Bosons with three-body repulsion on the Kekulé honeycomb lattice at fixed chemical potential: moment bootstrap

Each site of the infinite Kekulé honeycomb lattice (disjoint hexagons, joined by link bonds) holds any number of bosons, n = b†b. A site has 2 hexagon bonds and 1 link bond.
H = −Σ_hexagon (b_i†b_j + h.c.) − ½ Σ_link (b_i†b_j + h.c.) + (3/2) Σ n_i(n_i − 1) + Σ n_i(n_i − 1)(n_i − 2) − (7/2) Σ n_i.
Bound e, the lowest energy per site over all particle numbers.

Bounds and proved ranges are rounded outwards (lower ends down, upper ends up). Gaps come from the rounded bounds.

For a first lower bound, dropping (b_i − b_j)†(b_i − b_j) ≥ 0 from every bond leaves (3/2)n(n − 1) + n(n − 1)(n − 2) − 6n on each site. For n = 0, 1, 2, … this convex function starts 0, −6, −9, −3, 18, so e ≥ −9.

Trial states give the upper bounds −5.994 from a mean-field product with ⟨n⟩ = 1.65 and |⟨b⟩| = 1.09; −6.095 from a product of clusters of 4 sites.

The bootstrap works with the moments of a large periodic lattice's ground state, which stays a ground state when averaged over the space group, complex conjugation and the global phase. Let 1 be a neighbour of site 0 across a hexagon bond and 2 be a neighbour across a link bond, and average over the choices. Then
e = −(7/2)⟨n⟩ + (3/2)⟨b†²b²⟩ + ⟨b†³b³⟩ − 2⟨b₀†b₁⟩ − ½⟨b₀†b₂⟩.
Minimizing this under constraints that the ground state obeys gives a lower bound. For any operators O, the matrix ⟨O†O′⟩ is positive (positivity), and ⟨[H, O]⟩ = 0 (stationarity). As no O can lower the energy, the matrix G(O, O′) = ½⟨O†[H, O′] + O′†[H, O]⟩ is positive too (stability). For example,
G(b, b) = (7/2)⟨n⟩ − 3⟨b†²b²⟩ − 3⟨b†³b³⟩ + 2⟨b₀†b₁⟩ + ½⟨b₀†b₂⟩
G(b†, b†) = −7/2 + (5/2)⟨n⟩ + 12⟨b†²b²⟩ + 3⟨b†³b³⟩ − 2⟨b₀†b₁⟩ − ½⟨b₀†b₂⟩
G(n, n) = 2⟨b₀†b₁⟩ + ½⟨b₀†b₂⟩
G(b², b²) = 4⟨b†²b²⟩ − 12⟨b†³b³⟩ − 6⟨b†⁴b⁴⟩ + 4⟨b₀†²b₀b₁⟩ + ⟨b₀†²b₀b₂⟩
G(b†b², b†b²) = ½⟨b†²b²⟩ − (35/2)⟨b†³b³⟩ − 18⟨b†⁴b⁴⟩ − 3⟨b†⁵b⁵⟩ + 4⟨b₀†²b₀b₁⟩ + ⟨b₀†²b₀b₂⟩ + 2⟨b₀†³b₀²b₁⟩ + ½⟨b₀†³b₀²b₂⟩
G(b†², b†²) = −8 + 56⟨n⟩ + 140⟨b†²b²⟩ + 60⟨b†³b³⟩ + 6⟨b†⁴b⁴⟩ − 8⟨b₀†b₁⟩ − 2⟨b₀†b₂⟩ − 4⟨b₀†²b₀b₁⟩ − ⟨b₀†²b₀b₂⟩
G(b, b†b²) = ½⟨b†²b²⟩ − 9⟨b†³b³⟩ − 3⟨b†⁴b⁴⟩ + 2⟨b₀†²b₀b₁⟩ + ½⟨b₀†²b₀b₂⟩

The first rung is positivity for the operators 1, b₀², b₀³, and b, b† and n on site 0 and its 3 neighbours. Later rungs add stationarity and stability, which grow with the moments in use, and these groups of operators with their adjoints (not counting any that the first rung has):
hops (6 operators): b_i†b_j, n_j on bonds at site 0
far (30 operators): b within three steps
two-step (18 operators): b_i†b_k for two-step paths that contain site 0
cubics (32 operators): b_i, n_i b_i, n_i b_j, b_i†b_j² on the hops' bonds
pairs (13 operators): b_i², b_i b_j there
quartics (19 operators): b_i†²b_i², b_i†²b_i b_j, n_i n_j there
integers: ⟨O†(n₀ − m)(n₀ − m − 1)O′⟩ is positive, for m = 0…3 and O of degree 2 or less
Each dual certificate is checked in interval arithmetic. Its residual is controlled by a priori bounds ⟨b†ᵏbᵏ⟩ ≤ 3.0, 6.0, 11, 15, … for k = 1, 2, …, which follow from G(bᵏ, bᵏ) ≥ 0.

Each row keeps the earlier constraints. Where there was a choice, the first column shows the gap that each candidate would leave, and the best was taken. Gaps to −6.095 are relative to the size of the best trial state's hopping energy, which is 3.06.
gap if added | added | moments | largest matrix | e ≥ | gap | seconds (other candidates excluded)
– | first rung | 11 | 5 | −9.376 | 107% | 0.02
– | stationarity and stability | 25 | 5 | −9.376 | 107% | 0.03
hops 61%, far 107%, two-step 79%, cubics 18%, pairs 107%, quartics 93%, integers 95% | cubics | 81 | 20 | −6.636 | 18% | 0.05
hops 15%, far 15%, two-step 15%, pairs 18%, quartics 16%, integers 18% | two-step | 125 | 23 | −6.556 | 15% | 0.08
hops 14%, far 13%, pairs 15%, quartics 14%, integers 14% | far | 252 | 35 | −6.483 | 13% | 0.2
hops 11%, pairs 13%, quartics 12%, integers 12% | hops | 276 | 35 | −6.446 | 11% | 0.2
pairs 11%, quartics 11%, integers 11% | quartics | 418 | 48 | −6.417 | 11% | 0.4
pairs 10%, integers 9.8% | integers | 429 | 48 | −6.396 | 9.8% | 0.5
– | pairs | 445 | 48 | −6.394 | 9.8% | 0.6
The last rung has 32 stationarity equations. Its gap is 13% without cubics, 12% without far, 11% without hops, 11% without two-step, 11% without quartics, 11% without stability, 10% without integers and still 9.8% without pairs or without stationarity.

Some optimal moments of the first and last rungs follow. They are uncertified, and quantities at an optimum use their unrounded values. Extremizing a moment on the last rung, with the energy held below the best trial state's, proves a range for it. A dash marks a first-rung moment that isn't in e.
moment | first rung | last rung | proved range
⟨n⟩ | 2.50 | 1.71 | 1.39 to 1.93
⟨b†²b²⟩ | 3.75 | 1.61 | 0.95 to 2.12
⟨b₀†b₁⟩ | 2.50 | 1.32 | 1.00 to 1.48
⟨b₀†b₂⟩ | 2.50 | 1.22 | 0.43 to 1.48
⟨n₀n₁⟩ | – | 2.80 | 1.80 to 3.62
⟨b†³b³⟩ | 0.00 | 0.42 | 0.09 to 0.92
The density is strictly between 1 and 2, which excludes a Mott insulator of integer filling. In all, −6.394 ≤ e ≤ −6.095. Fitted to the last rung's moments, the operator A ≈ b₀ + 0.54n₀b₀ − 0.91 Σ_hexagon b_j − 0.59 Σ_link b_j + 0.31n₀ Σ_hexagon b_j + 0.23n₀ Σ_link b_j − 0.19 Σ_hexagon n_j b_j − 0.12 Σ_link n_j b_j has ⟨A†A⟩ = 0.0095 before rounding, against 1.7 for its first term alone, so its square is a nearly tight constraint.

With stationarity, stability, cubics, two-step and far added, at other chemical potentials:
coefficient of Σ n | e ≥ | trial state's e | ⟨n⟩
−2 | −4.10 | −3.78 | 1.12 to 1.76
−11/4 | −5.25 | −4.89 | 1.24 to 1.88
−17/4 | −7.80 | −7.37 | 1.45 to 2.10
−5 | −9.19 | −8.73 | 1.55 to 2.19